The hyperfine ground state of a metal ion with 11 nuclei

A spin 1/2, S₁, has H = Σ A S₁·I (model values, MHz) with 1 × ⁵⁹Co (I = 7/2, A = 60), 4 × ¹H (I = 1/2, A = 5), 2 × ¹⁴N (I = 1, A = 4) and 4 × ³¹P (I = 1/2, A = 1). Bound the lowest energy E₀.

Bounds are rounded outwards (lower ones down, upper ones up), term by term in the sums for δ. Errors come from the printed bounds.

E₀ is at least the sum of the minima of H's parts, and for spins a ≤ b a dot product lies between −a(b+1) and ab. Nucleus by nucleus, E₀ ≥ −60×(1/2)×(7/2 + 1) − 4×5×(1/2)×(1/2 + 1) − 2×4×(1/2)×(1 + 1) − 4×1×(1/2)×(1/2 + 1) = −161.

Call the groups' total spins S₂ to S₅. A star of bonds has no sign problem, so by Perron–Frobenius the ground state has each at its largest size, K = 7/2 for S₂, 4×1/2 = 2 for S₃, 2×1 = 2 for S₄ and 4×1/2 = 2 for S₅. Lieb–Mattis gives its total spin, S = |7/2 + 2 + 2 + 2 − 1/2| = 9. The collinear state gives E₀ ≤ −(1/2)×(60×7/2 + 5×2 + 4×2 + 1×2) = −115, and group by group E₀ ≥ −60×(1/2)×(7/2 + 1) − 5×(1/2)×(2 + 1) − 4×(1/2)×(2 + 1) − 1×(1/2)×(2 + 1) = −150.

Slice the couplings into nested layers, each with one coupling to a sum of spins S(…):
  55 S₁·S₂ ≥ −55×(1/2)×(7/2 + 1) = −123.75
  S₁·S(2,3) ≥ −1×(1/2)×(11/2 + 1) = −3.25
  3 S₁·S(2,3,4) ≥ −3×(1/2)×(15/2 + 1) = −12.75
  S₁·S(2,3,4,5) ≥ −1×(1/2)×(19/2 + 1) = −5.25
So E₀ ≥ −145.

For spin 1/2 and A > 0 the ground state has every group up and the central spin down, mixed with single flip-flops. Its energy is −ΣAK/2 − δ, where the secular equation reads δ = Σ A²K/(2ΣAK + 2δ − A). Here 2ΣAK = 460 and A²K = 60²×7/2 = 12600, 5²×2 = 50, 4²×2 = 32, 1²×2 = 2. The right side falls with δ, so upper and lower bounds alternate, starting from half the largest A:
  δ ≤ 30 gives δ ≥ 12600/460 + 50/515 + 32/516 + 2/519 ≥ 27.39 + 0.09 + 0.06 + 0.003 = 27.543
  δ ≥ 27.543 gives δ ≤ 12600/455.086 + 50/510.086 + 32/511.086 + 2/514.086 ≤ 27.69 + 0.1 + 0.07 + 0.004 = 27.864
  δ ≤ 27.864 gives δ ≥ 12600/455.728 + 50/510.728 + 32/511.728 + 2/514.728 ≥ 27.648 + 0.097 + 0.062 + 0.003 = 27.81
  δ ≥ 27.81 gives δ ≤ 12600/455.62 + 50/510.62 + 32/511.62 + 2/514.62 ≤ 27.655 + 0.098 + 0.063 + 0.004 = 27.82
So E₀ ≥ −(460/4 + 27.82) = −142.82, and E₀ ≤ −142.81.

From above, couple spins of sizes a and b to c (a ⊗ b → c), step by step. In a coupled state Sᵢ acts as gᵢS(X) (projection theorem), with g = 1 at first. Joining X to Y adds the energy G times the product S(X)·S(Y), where G = Σ A gᵢgⱼ over the bonds between them:
  Align S(3,4,5) to 6: g = 1/3.
  S₁ with S₂, 1/2 ⊗ 7/2 → 3: product (12 − 0.75 − 15.75)/2 = −2.25, G = 60, energy −135; g scales by (0.75 − 2.25)/12 = −1/8 and 9/8.
  S(1,2) with S(3,4,5), 3 ⊗ 6 → 9: product (90 − 12 − 42)/2 = 18, G = 5×(−1/8)×(1/3) + 4×(−1/8)×(1/3) + 1×(−1/8)×(1/3) = −5/12, energy −7.5.
So E₀ ≤ −135 − 7.5 = −142.5, with S = 9.

Diagonalizing 5 states certifies −142.819 ≤ E₀ ≤ −142.818 MHz. Measured from the upper end, and relative to the 27.818 that it gains below the collinear state, the errors are 65% for nuclei, 26% for groups, 7.8% for layers, <0.01% for δ's lower bound on E₀ and 1.1% for the coupled state. At total Sᶻ = 9, ⟨Sᶻ⟩ ≈ −0.391 for S₁, 3.392 for S₂, 2.000 for S₃, 2.000 for S₄ and 2.000 for S₅, which add up to it apart from rounding.